Ground state of 18 particles with the inverse-cube repulsion 1/r³ on a sphere under gravity

18 identical classical particles lie on the sphere ρ² + z² = 1, each with the energy U = 5(1 + z) (ρ is the distance from the z axis). Each of the 153 pairs adds v = 1/r³, with r the straight-line distance. Enclose the lowest energy E₀ over all configurations.

Bounds are rounded outwards (lower ones down, upper ones up). Gaps come from the printed bounds.

The tangent in r² at r = 1.46 gives v ≥ 0.8033 − 0.22612r² (rounded outwards). All points lie in a ball of squared radius 1, so Σ_pairs r² ≤ 324, while U ≥ 0, and E₀ ≥ 49.

The best of 600 numerical descents (point group C4v), with its particles grouped by place on the meridian, and with distances and energies from the unrounded positions:
particles | ρ | z | azimuths φ (°) | nearest r | ΣU | Σv within
1 | 0 | 1 | – | 0.932 | 10.00 | 0
4 | 0.825 | 0.566 | 0 90 180 270 | 0.882 | 31.31 | 2.97
4 | 0.999 | 0.05 | 45 135 225 315 | 0.836 | 21.00 | 1.67
4 | 0.944 | −0.329 | 0 90 180 270 | 0.782 | 13.42 | 1.98
4 | 0.676 | −0.736 | 45 135 225 315 | 0.726 | 5.27 | 5.38
1 | 0 | −1 | – | 0.726 | 0 | 0
Pairs between rows add 91.98. The total, verified and rounded up, gives E₀ ≤ 185.0.

Let K(x, x′) = Σ_m K_m(s, s′) cos m(φ − φ′), s being the place on the meridian. If each K_m is a positive semidefinite form in a few functions of s, then Σ_ij K, with i = j included, is a sum of squares. Subtracting it and sharing the one-body terms among the pairs gives E₀ ≥ 153 min [v − 2K(x, x′) + W(x) + W(x′)] with W = [U − K(x, x)]/17. With functions adapted to the trial configuration above, a semidefinite program picks K at sampled positions, and the minimum is then bounded rigorously on small cells that cover all positions. Its dual, the relaxed optimum, is a pair distribution that no configuration need have. The table gives its (uncertified) particle count and mean z in zones cut midway between the rows above. Gaps are relative to 18a|v′(a)| = 102, with a = 0.809 the median nearest distance.
functions for m = 0, 1, … | relaxed optimum | lower bound | gap | seconds
5 2 1 | 0.13 at 0.97, 2.63 at 0.58, 3.22 at 0.08, 5.59 at −0.39, 5.96 at −0.75, 0.47 at −0.99 | 143.5 | 41% | 4.7
6 3 2 2 1 | 0.18 at 0.97, 2.88 at 0.68, 5.86 at 0.06, 1.82 at −0.3, 7.23 at −0.77, 0.03 at −0.99 | 165.2 | 19% | 4.3
8 5 4 3 3 2 1 | 0.79 at 0.94, 3.7 at 0.56, 3.57 at 0.12, 4.83 at −0.32, 4.45 at −0.77, 0.66 at −0.99 | 181.3 | 3.6% | 3.8
11 8 7 6 5 4 4 2 1 | 0.72 at 0.94, 4.27 at 0.58, 3.85 at 0.09, 4.3 at −0.35, 4.06 at −0.75, 0.8 at −0.97 | 183.6 | 1.4% | 5.4
13 12 10 9 8 7 6 6 5 4 3 1 1 | 0.78 at 0.94, 4.07 at 0.58, 3.95 at 0.09, 4.41 at −0.35, 3.96 at −0.75, 0.83 at −0.97 | 183.8 | 1.2% | 8.2

A harmonic costs nothing on a thin ring where its own sum vanishes. On the trial's first row of 4, the unrounded angles give Σ_ij cos m(φ − φ′) = 0, 0, 0, 16, 0, 0, 0, 16, 0, 0, 0, 16 for m = 1 to 12. Of the best kernel's gap of 1.2 (with shares from unrounded values), 31% is the trial's Σ_ij K, led by m = 0 (18%) and m = 4 (10%). Passing from sampled positions to whole cells loses 15%, and the rest is pairs above the minimum.

The number n of particles with z > cos(5π/32) ≈ 0.882 is 1 in the trial and 0.78 in the best kernel's relaxed optimum. Once n is fixed, pairs with two, one or no particles there can have separate minima. For n = 1 a new kernel gives 17 × 1.2026 + 136 × 1.2017 ≥ 183.8. One more kernel is made for n = 0 and one for n = 2 to 18 together (27 s in all), and each n takes the best bound from any kernel, the earlier ones included:
n | E, at least
0 to 1 | 183.8
2 | 183.9
3 | 184.4
4 | 184.8
5 to 18 | 185.2
Bounds above 185.0 rule out all but n = 0 to 4 for a ground state. In all, 183.8 ≤ E₀ ≤ 185.0, a gap of 1.2% against the tangent's 133%.